Sum-rule bounds on the Van Vleck susceptibility of germylene

Germylene, GeH₂, lies in the yz plane, with z pointing from Ge along the bisector of its two equal bonds. It has Ge–H = 1.60 Å and ∠HGeH = 91°. Ĥ is the Coulomb Hamiltonian of 6 electrons (28 more are frozen) in 6 orbitals: 8a₁² 4b₂² 9a₁² of Hartree–Fock (RHF) in aug-cc-pVDZ, and the 3 virtual combinations spanning their coupled response to a magnetic field along y. Its rounded integrals define a finite-basis problem, not the continuum one. Energies are in Eh, with totals counted from E(RHF) = −2076.445 Eh. The Fock levels are 8a₁ −0.674 (67% on Ge), 4b₂ −0.437 (61% on H), 9a₁ −0.338 (79% on Ge), v₁ 0.010 (100% on Ge), v₂ 0.381 and v₃ 0.466. Percentages are uncertified weights of orbitals on sets of like atoms and, below, of vectors in excitations i → a of the RHF determinant (only the largest are listed).

ψ is the lowest of 52 ¹A₁ states (in C₂v). An excited state n, at ω above it, has strength s = |⟨n|L_y|ψ⟩|², with the electrons' angular momentum taken about the centre of nuclear charge. Bound ξ_yy = ½Σs/ω in atomic units, from the sums m_k = Σsωᵏ, which are expectation values in ψ, and a sharp floor under ω. Bounds are rounded outwards. Widths are taken from the printed bounds; other table entries, intermediate steps and diagnostics use unrounded values.

L_y takes ψ into 43 excited ¹B₁ states, as 50% 9a₁ → v₁, 26% 4b₂ → v₂ and 9.4% 9a₁ → v₃. The lowest (99% 9a₁ → v₁) has ω ≥ Δ = 0.115. Both ψ and Δ come from an untimed diagonalization, and are then verified. The sums are m₀ = 3.67047, m₁ = 1.25106, m₂ = 0.694503 and m₃ = 0.458321. Putting every ω at Δ gives Unsöld's ξ_yy ≤ ½m₀/Δ = 1.8352/0.115 ≈ 16.0. The mean is a₁ = m₁/m₀ = 0.34085, so by convexity ξ_yy ≥ 1.8352/0.34085 ≈ 5.38. With the variance b₁² = m₂/m₀ − a₁² ≈ 0.07304, the worst case is a 2×2 matrix with elements a₁, b₁ and a* that has one level at Δ. That needs a* = 0.115 + 0.07304/(0.34085 − 0.115) ≈ 0.4384, so ξ_yy ≤ 1.8352/(0.34085 − 0.07304/0.4384) ≈ 10.54. From m₃ the true element is a₂ ≈ 0.4858, and 1.8352/(0.34085 − 0.07304/0.4858) ≈ 9.63 is a lower bound again. In general the sums through m_2k fix k Lanczos steps, and ξ_yy = ½m₀/(a₁ − b₁²/(a₂ − b₂²/…)). As the derivatives of 1/ω alternate in sign, this is too low when cut off after a_k (Gauss), and too high when closed by the a* that puts a pole at Δ (Radau):
k | a_k | b_k | a* | ξ_yy ≥ | ≤ | width/middle
1 | 0.3408 | 0.2703 | 0.4384 | 5.38 | 10.54 | 65%
2 | 0.4858 | 0.1812 | 0.8080 | 9.63 | 10.39 | 7.6%
3 | 0.9150 | 0.3597 | 1.324 | 10.281 | 10.373 | 0.89%
4 | 1.775 | 0.2787 | 0.2871 | 10.346 | 10.360 | 0.14%
5 | 1.442 | 0.7400 | 0.5893 | 10.3490 | 10.3536 | 0.044%
6 | 1.343 | 0.5176 | 0.4704 | 10.3500 | 10.3514 | 0.014%

The 6 steps take 0.3 ms. At k = 2, Gauss puts the rounded strengths 2.311 at 0.134 and 1.360 at 0.693, and Radau 2.102 at 0.115, 1.367 at 0.603 and 0.201 at 0.916. The uncertified spectrum's main lines are 2.11 at 0.116 (99% 9a₁ → v₁), 0.254 at 0.584 (69% 4b₂ → v₂) and 1.05 at 0.612 (68% 9a₁ → v₃). Radau's pole at Δ gives 88% of its bound, and the real level 88% of ξ_yy. The upper side has 4.3% of the unrounded slack.

For comparison, coupled Hartree–Fock with all electrons and all of aug-cc-pVDZ gives ξ_yy = 13.3 (uncertified).

Changing ∠HGeH from 91°, with new orbitals:
∠HGeH | Δ | m₀ | a₁ | b₁ | ξ_yy at k = 1 | at k = 6
120° | 0.079 | 2.810 | 0.2133 | 0.240 | [6.58, 14.06] | [13.9517, 13.9535]
140° | 0.053 | 2.420 | 0.1010 | 0.154 | [11.9, 21.0] | [20.7695, 20.7739]

So ξ_yy rises at each step from 91° to 140°.